Stark shift of 1,2-difluorobenzene at 8 kV/cm

Treat 1,2-difluorobenzene (SMILES Fc1ccccc1F) as a rigid rotor with principal axes a, b and c, ignoring nuclear spin. Its calculated dipole (B3LYP/def2-SVPD) is 2.62 D along the a axis. With no angular momentum about the field, a state is a function of the field's direction n = (x, y, z) in the frame (a, b, c). In GHz, with its rounded rotational constants, a coupling of 0.5034 per D·kV/cm and L = −i n×∇ on the unit sphere,

H = 3.25 L_x² + 2.22 L_y² + 1.32 L_z² − 10.6x.

Bound its lowest eigenvalue E, and how well 8 kV/cm orients the dipole. All claims are about this model, not about experiment.

Bounds, including derived ones and any figure marked "at least", are rounded outwards (lower ones down, upper ones up). Gaps and percentages come from the printed bounds.

The field term alone gives E ≥ −10.6. To use the kinetic energy, take Barta's bound E ≥ min Hψ/ψ with ψ = exp(k·n). The linear part of this local energy is (3.54k_x − 10.6)x, when k_y = k_z = 0, and the rest is −3.25(n×k)_x² − 2.22(n×k)_y² − 1.32(n×k)_z². Cancelling the linear part, with k ≈ (2.99, 0, 0), proves E ≥ −20.0, worse than before. The better choice k = (1.3, 0, 0) has

Hψ/ψ ≈ −5.998x − 2.2308y² − 3.7518z².

Add 3.752(x² + y² + z² − 1), which is zero, and complete the squares:

3.752(x − 0.7993)² + 1.521y² + 0.0002z² − 6.1491.

Done in exact fractions, this gives E ≥ −6.150.

From above, k = (1.7, 0, 0) has |⟨n⟩| = coth 2|k| − 1/(2|k|) = 0.708112, with |k| = 1.70000, and energy (0.708112/1.70000)(1.77·1.7² − 10.6·1.7). Hence E ≤ −5.375.

For a convergent ladder, keep the spherical harmonics up to J, and within the rest replace the field term by its minimum, −10.6. That lowers H and leaves only shell J + 1 coupled; higher shells lie above 1.32(J + 2)(J + 3) − 10.6. At J = 0 the coupled levels solve E = −10.6²/[3(−7.06 − E)], the rest of shell 1 lies at −6.03 and −5.13, and the bound is the least of all these.

J | lower | Ritz (upper) | gap/|E| | time
0 | −11 | 0 | 203% | 5 ms
1 | −6.7 | −4.6 | 39% | 7 ms
2 | −5.46 | −5.34 | 2.2% | 6 ms
3 | −5.4114 | −5.4087 | 0.050% | 7 ms
4 | −5.410612 | −5.410578 | 0.00063% | 8 ms
5 | −5.4106051 | −5.4106048 | 5.5×10⁻⁶% | 9 ms

So the exponentials miss E by 14% from below and 0.66% from above, and the ladder passes them at J = 2 and J = 3. Second-order perturbation theory, −(10.6²/3.54)/3 = −10.58, is too low by at least 5.1. Harmonic libration about the field, with quanta 5.290 and 6.860, gives half their sum less 10.6, or −4.525, too high by at least 0.88.

E is concave in the field, and its slope against the relative field is −10.6⟨cos⟩, for the angle between dipole and field. At 7.92 and 8.08 kV/cm it is at least −5.3355 and −5.48588, against at most −5.4106 midway. So (−5.3355 + 5.4106)/0.01 ≤ 10.6⟨cos⟩ ≤ (−5.4106 + 5.48588)/0.01, and for 1,2-difluorobenzene ⟨cos⟩ lies in [0.7084, 0.7102]. The next eigenvalue of this H, 3.54 above E without a field, lies in [1.630039, 1.630045] by the last row's matrices, which is 7.04064 to 7.04066 above it.

Gaps and ratios use the printed bounds unless stated. Intermediate decimals and uncertified values are each rounded from full precision. The comparisons with E use the table's best bounds, which are tighter than the worked exponentials'.